NH₃⁹⁺ as a kite, lowest π state: a lower bound from the local energy of a combination of Slater functions

An electron moves around these fixed nuclei, with positions (x, y, z) in bohr:
  1: charge 7 at (0.01, 0, 0)
  2: charge 1 at (−2.15, 0, 0)
  3: charge 1 at (−1.43, 0.72, 0)
  4: charge 1 at (−1.43, −0.72, 0)
E is the lowest level that is odd in z. In atomic units, without the constant repulsion between the nuclei, H = −∇²/2 + V, where V is the sum over the nuclei of −(charge)/(distance from the nucleus). The lowest such state is χ = z times a positive function, as it has no nodes beyond those that its symmetry forces. Since ∇²χ = 0, ∇²(χf) = χΔf, where Δf = ∇²f + 2∇χ·∇f/χ.
A variational calculation with many Gaussians gives E ≈ −7.780 (computed). The task is to prove a lower bound without a basis set.

Terms that are alike share a coefficient, and are written as sums:
  Σ is over all the nuclei
  Σ_A is over nucleus 1
  Σ_B is over nucleus 2
  Σ_C is over nuclei 3 and 4
  Σ_K is over the pairs (2, 3) and (2, 4), 1.0 apart
  Σ_L is over the pair (3, 4), 1.4 apart
  Σ_M is over the pairs (1, 3) and (1, 4), 1.6 apart
  Σ_N is over the pair (1, 2), 2.2 apart
  Σ_U is over the triple (1, 3, 4)
Inside a sum, a, b and d are the electron's distances from the first, second and third nucleus. So |∇a| = 1 and Δa = 4/a, and c = ∇a·∇b is the cosine of the angle between the directions to the two nuclei. Also r² = x² + y² + z².

For a positive function P, which may have cusps but no kink across a surface, the local energy of φ = χP is
  W = Hφ/φ = V − ΔP/(2P).
For any state ψ of this symmetry, integration by parts gives ⟨ψ|H − W|ψ⟩ = ∫|∇ψ − ψ∇φ/φ|²/2 ≥ 0, so E ≥ inf W (Barta's inequality). If P is a linear combination of fixed functions, W ≥ a given bound is one linear constraint on the coefficients for each point, so the best bound comes from linear programs, and needs no integrals. Only a few constraints are active. Adding a multiple of f to P changes W at the rate ((V − W)f − Δf/2)/P. The sum of these rates, weighted by the active constraints' Lagrange multipliers, is the rate at which the best bound starts to change, so it gives the coefficient's sign. The exception is an f that outgrows P far away, as a negative coefficient would then make P negative. Limits are for ε → 0⁺. Where W diverges, the constraint is that its leading coefficient is not negative, and the rates are those of that coefficient. The rates use the printed coefficients. Multipliers and optimized values are only computed. The multipliers add up to 1, apart from those where W diverges, and negligible ones are left out. “Proved” means that P > 0 and W ≥ the bound were verified for all configurations by interval arithmetic on boxes, with 1/r as a coordinate far away, and with each pole bounded through its coefficient. Proved bounds are rounded down, and the gaps and their percentages come from the bounds and E as printed.

Far away, W tends to −k²/2 if P falls off as exp(−kr), so the bound can only approach E if k ≤ √(−2E) ≈ 3.94. Start with equal orbitals on all the nuclei, P = Σ(exp(−3.4a)). At a nucleus, W has a pole with coefficient 6.8/P minus the charge. For one nucleus of each kind:
  nucleus 1: P ≈ 1.009, coefficient −0.261
  nucleus 2: P ≈ 1.063, coefficient 5.397
  nucleus 3: P ≈ 1.043, coefficient 5.520
A negative pole leaves W unbounded below, so this gives no bound.

Each new term comes from a scan of simple ones, with exponents and constants sized from the variational calculation. Every candidate in turn is added, with all the coefficients roughly optimized, and is set aside if that fails or makes them very large. One of the rest is picked by how close its bound comes to the computed E, with a penalty for a long formula. The other candidates shown are sampled afterwards, favouring those that gain, but leaving out any that beat it or nearly tie. Pairs of the candidates shown are tried too, though some may be skipped. A pair is kept only if it looks clearly better than those tried that include the term picked and have no tiny coefficient. The search also tries dropping a term that it added earlier. These tries are reported only when they are adopted.

Round 1. About 150 candidates are tried for a term βf, including these:
  f = Σ_A(exp(−3.4a)/(0.5 + a)), Δf = Σ_A((−13.6/(a(0.5 + a)) + 11.56/(0.5 + a) − 4/(a(0.5 + a)²) + 6.8/(0.5 + a)² + 2/(0.5 + a)³) exp(−3.4a)).
  f = Σ_K(b exp(−3.4a)), Δf = Σ_K((4/b − 13.6b/a + 11.56b − 6.8c) exp(−3.4a)). It outgrows P far away, so β ≥ 0.
  f = Σ_N(exp(−1.7a − 1.7b)), Δf = Σ_N((−6.8/a − 6.8/b + 5.78(1 + c)) exp(−1.7a − 1.7b)).
  f = Σ_N(exp(−1.7a − 3.4b)), Δf = Σ_N((−6.8/a − 13.6/b + 2.89(5 + 4c)) exp(−1.7a − 3.4b)).
With all the coefficients optimized again:
  f | best β | bound
  Σ_A(exp(−3.4a)/(0.5 + a)) | 2.4 | −10.0
  Σ_K(b exp(−3.4a)) | no bound
  Σ_N(exp(−1.7a − 1.7b)) | −2.9 | −14.5
  Σ_N(exp(−1.7a − 3.4b)) | no bound
Keep Σ_A(exp(−3.4a)/(0.5 + a)), so that P = Σ(exp(−3.4a)) + β Σ_A(exp(−3.4a)/(0.5 + a)).
With β = 2, E ≥ −10 is proved, which leaves a gap of 2.2 to the computed E.
At the optimum, the active constraint is:
  (1) (−0.7, 0, 0), 0.71 from nucleus 1: multiplier 1

Round 2. About 150 candidates are tried for a term γf, including these:
  f = Σ_C(a³ exp(−3.4a)), Δf = Σ_C((18a − 34a² + 11.56a³) exp(−3.4a)). It outgrows P far away, so γ ≥ 0.
  f = Σ_C(a exp(−3.4a)), Δf = Σ_C((4/a − 20.4 + 11.56a) exp(−3.4a)). It outgrows P far away, so γ ≥ 0.
  f = Σ_A(a² exp(−6a)), Δf = Σ_A((10 − 48a + 36a²) exp(−6a)).
  f = Σ_L(ab exp(−1.7a − 1.7b)), Δf = Σ_L((4a/b + 4b/a − 3.4a(3 + c) − 3.4b(3 + c) + 2c + 5.78ab(1 + c)) exp(−1.7a − 1.7b)). It outgrows P far away, so γ ≥ 0.
  f = Σ_M(exp(−1.7a − 1.7b)/(a + b)), Δf = Σ_M((−6.8/(a(a + b)) − 6.8/(b(a + b)) + 5.78(1 + c)/(a + b) − 4/(a(a + b)²) − 4/(b(a + b)²) + 6.8(1 + c)/(a + b)² + 4(1 + c)/(a + b)³) exp(−1.7a − 1.7b)).
  f = y² exp(−6√(0.3 + r²)), Δf = (2 + 36r²y²/(0.3 + r²) + 6r²y²/((0.3 + r²)√(0.3 + r²)) − 54y²/√(0.3 + r²)) exp(−6√(0.3 + r²)).
  f = Σ_N(exp(−3.4a − 1.7b)), Δf = Σ_N((−13.6/a − 6.8/b + 2.89(5 + 4c)) exp(−3.4a − 1.7b)).
The rates are left out, because not all their weighted sums are reliable.
With all the coefficients optimized again:
  f | best γ | bound
  Σ_C(a³ exp(−3.4a)) | 8.5 | −9.96
  Σ_C(a exp(−3.4a)) | 2.8 | −9.94
  Σ_A(a² exp(−6a)) | 24 | −9.28
  Σ_L(ab exp(−1.7a − 1.7b)) | 20 | −9.77
  Σ_M(exp(−1.7a − 1.7b)/(a + b)) | 2.0 | −8.62
  y² exp(−6√(0.3 + r²)) | −8.7 | −9.86
  Σ_N(exp(−3.4a − 1.7b)) | 13 | −8.51
Keep Σ_N(exp(−3.4a − 1.7b)), so that P = Σ(exp(−3.4a)) + β Σ_A(exp(−3.4a)/(0.5 + a)) + γ Σ_N(exp(−3.4a − 1.7b)).
With γ = 13 and β = 0.2, E ≥ −8.53 is proved, which leaves a gap of 0.75.
At the optimum, the active constraints are:
  (1) (−0.22, 0.76, 0), 0.79 from nucleus 1: multiplier 0.91
  (2) (0.3, 0, 0), 0.29 from nucleus 1: multiplier 0.09

Round 3. So far k = 3.4. Try other values in P = Σ(exp(−ka)) + β Σ_A(exp(−ka)/(0.5 + a)) + γ Σ_N(exp(−ka − 0.5kb)), optimizing the coefficients for each:
  k = 2.8: set aside (meaning that the optimization failed, or made a coefficient far larger)
  k = 3.1: −8.46
  k = 3.4: −8.51
  k = 3.7: −8.86
  k = 3.9: −9.31
Keep k = 3.1, so that P = Σ(exp(−3.1a)) + β Σ_A(exp(−3.1a)/(0.5 + a)) + γ Σ_N(exp(−3.1a − 1.55b)).
With γ = 20 and β = 3, E ≥ −8.47 is proved, which leaves a gap of 0.69.
At the optimum, the active constraint is:
  (1) (−0.1, 0.6, 0), 0.61 from nucleus 1: multiplier 1

Round 4. About 140 candidates are tried for a term δf, including these:
  f = Σ_C(exp(−3.1a)), Δf = Σ_C((9.61 − 12.4/a) exp(−3.1a)).
  f = Σ_N(exp(−1.55a − 1.55b)/(a + b)), Δf = Σ_N((−6.2/(a(a + b)) − 6.2/(b(a + b)) + 4.805(1 + c)/(a + b) − 4/(a(a + b)²) − 4/(b(a + b)²) + 6.2(1 + c)/(a + b)² + 4(1 + c)/(a + b)³) exp(−1.55a − 1.55b)).
  f = Σ_U((a + b + d) exp(−1.1a − 1.1b − 1.1d)).
  f = Σ_K(exp(−2.48a − 0.62b)), Δf = Σ_K((−9.92/a − 2.48/b + 0.3844(17 + 8c)) exp(−2.48a − 0.62b)).
  f = Σ_L((a + b) exp(−1.55a − 1.55b)), Δf = Σ_L((4/a − 6.2(a + b)/a + 4/b − 6.2(a + b)/b − 6.2(1 + c) + 4.805(1 + c)(a + b)) exp(−1.55a − 1.55b)). It outgrows P far away, so δ ≥ 0.
  f = Σ_M(exp(−3.1b)/(2 + a)), Δf = Σ_M((−12.4/(b(2 + a)) + 9.61/(2 + a) − 4/(a(2 + a)²) + 6.2c/(2 + a)² + 2/(2 + a)³) exp(−3.1b)).
One more from the sample is left out, because its weighted sum of rates is unreliable.
With all the coefficients optimized again:
  f | rate at (1) | best δ | bound
  Σ_C(exp(−3.1a)) | −0.14 | −0.98 | −8.23
  Σ_N(exp(−1.55a − 1.55b)/(a + b)) | −0.0066 | −8.1 | −8.35
  Σ_U((a + b + d) exp(−1.1a − 1.1b − 1.1d)) | −0.12 | −0.40 | −8.38
  Σ_K(exp(−2.48a − 0.62b)) | −0.034 | −0.75 | −8.43
  Σ_L((a + b) exp(−1.55a − 1.55b)) | −0.13 | no gain (meaning under about 1% of what is left to gain)
  Σ_M(exp(−3.1b)/(2 + a)) | −0.041 | −2.2 | −8.32
Keep Σ_C(exp(−3.1a)), so that P = Σ(exp(−3.1a)) + β Σ_A(exp(−3.1a)/(0.5 + a)) + γ Σ_N(exp(−3.1a − 1.55b)) + δ Σ_C(exp(−3.1a)).
With δ = −0.98, γ = 6 and β = 0.9, E ≥ −8.24 is proved, which leaves a gap of 0.46.

Round 5. About 140 candidates are tried for a term ηf, including these:
  f = Σ_A(exp(−6a)), Δf = Σ_A((36 − 24/a) exp(−6a)).
  f = Σ_M(exp(−3.1a)/(2 + b)), Δf = Σ_M((−12.4/(a(2 + b)) + 9.61/(2 + b) − 4/(b(2 + b)²) + 6.2c/(2 + b)² + 2/(2 + b)³) exp(−3.1a)).
  f = Σ_B(a² exp(−6a)), Δf = Σ_B((10 − 48a + 36a²) exp(−6a)).
  f = Σ_A(exp(−10a)), Δf = Σ_A((100 − 40/a) exp(−10a)).
With all the coefficients optimized again:
  f | best η | bound
  Σ_A(exp(−6a)) | −4.7 | −8.05
  Σ_M(exp(−3.1a)/(2 + b)) | 30 | −8.10
  Σ_B(a² exp(−6a)) | −11 | −8.23
  Σ_A(exp(−10a)) | −0.37 | −8.14
Keep Σ_A(exp(−6a)), so that P = Σ(exp(−3.1a)) + β Σ_A(exp(−3.1a)/(0.5 + a)) + γ Σ_N(exp(−3.1a − 1.55b)) + δ Σ_C(exp(−3.1a)) + η Σ_A(exp(−6a)).
With η = −5, δ = −0.8, γ = 25 and β = 6.1, E ≥ −8.06 is proved, which leaves a gap of 0.28.
At the optimum, the active constraints are:
  (1) (−0.4, 0.9, 0), 0.99 from nucleus 1: multiplier 0.66
  (2) (0.13, 0.34, 0), 0.36 from nucleus 1: multiplier 0.34

Round 6. About 140 candidates are tried for a term ζf, including these:
  f = Σ_N((b − a) exp(−3.1b)), Δf = Σ_N((−4/a + 4/b − 12.4(b − a)/b + 6.2(c − 1) + 9.61(b − a)) exp(−3.1b)).
  f = Σ_M(exp(−1.55a − 1.55b)/(a + b)), Δf = Σ_M((−6.2/(a(a + b)) − 6.2/(b(a + b)) + 4.805(1 + c)/(a + b) − 4/(a(a + b)²) − 4/(b(a + b)²) + 6.2(1 + c)/(a + b)² + 4(1 + c)/(a + b)³) exp(−1.55a − 1.55b)).
  f = Σ_N((b² − a²) exp(−6b)), Δf = Σ_N((24a²/b − 48b − 36a² + 24ac + 36b²) exp(−6b)).
  f = Σ_A(exp(−10a)).
One more from the sample is left out, because its weighted sum of rates is unreliable.
With all the coefficients optimized again:
  f | rates at (1), (2) | weighted sum | best ζ | bound
  Σ_N((b − a) exp(−3.1b)) | 0.010, −0.0079 | 0.0039 | no gain
  Σ_M(exp(−1.55a − 1.55b)/(a + b)) | 0.26, −0.084 | 0.14 | 5.8 | −7.938
  Σ_N((b² − a²) exp(−6b)) | −0.00037, −0.000046 | −0.00026 | no gain
  Σ_A(exp(−10a)) | −0.0054, −0.088 | −0.033 | −0.60 | −8.021
Keep Σ_M(exp(−1.55a − 1.55b)/(a + b)), so that P = Σ(exp(−3.1a)) + β Σ_A(exp(−3.1a)/(0.5 + a)) + γ Σ_N(exp(−3.1a − 1.55b)) + δ Σ_C(exp(−3.1a)) + η Σ_A(exp(−6a)) + ζ Σ_M(exp(−1.55a − 1.55b)/(a + b)).
With ζ = 6, η = −40, δ = −1, γ = 80 and β = 44.7, E ≥ −7.941 is proved, which leaves a gap of 0.16.
The search went further, but those steps are left out, as each gained little or was not proved.

In all, P = Σ(exp(−3.1a)) + 44.7 Σ_A(exp(−3.1a)/(0.5 + a)) + 80 Σ_N(exp(−3.1a − 1.55b)) − Σ_C(exp(−3.1a)) − 40 Σ_A(exp(−6a)) + 6 Σ_M(exp(−1.55a − 1.55b)/(a + b))
gives E ≥ −7.941. The gap is 2.1% of the binding energy, −E.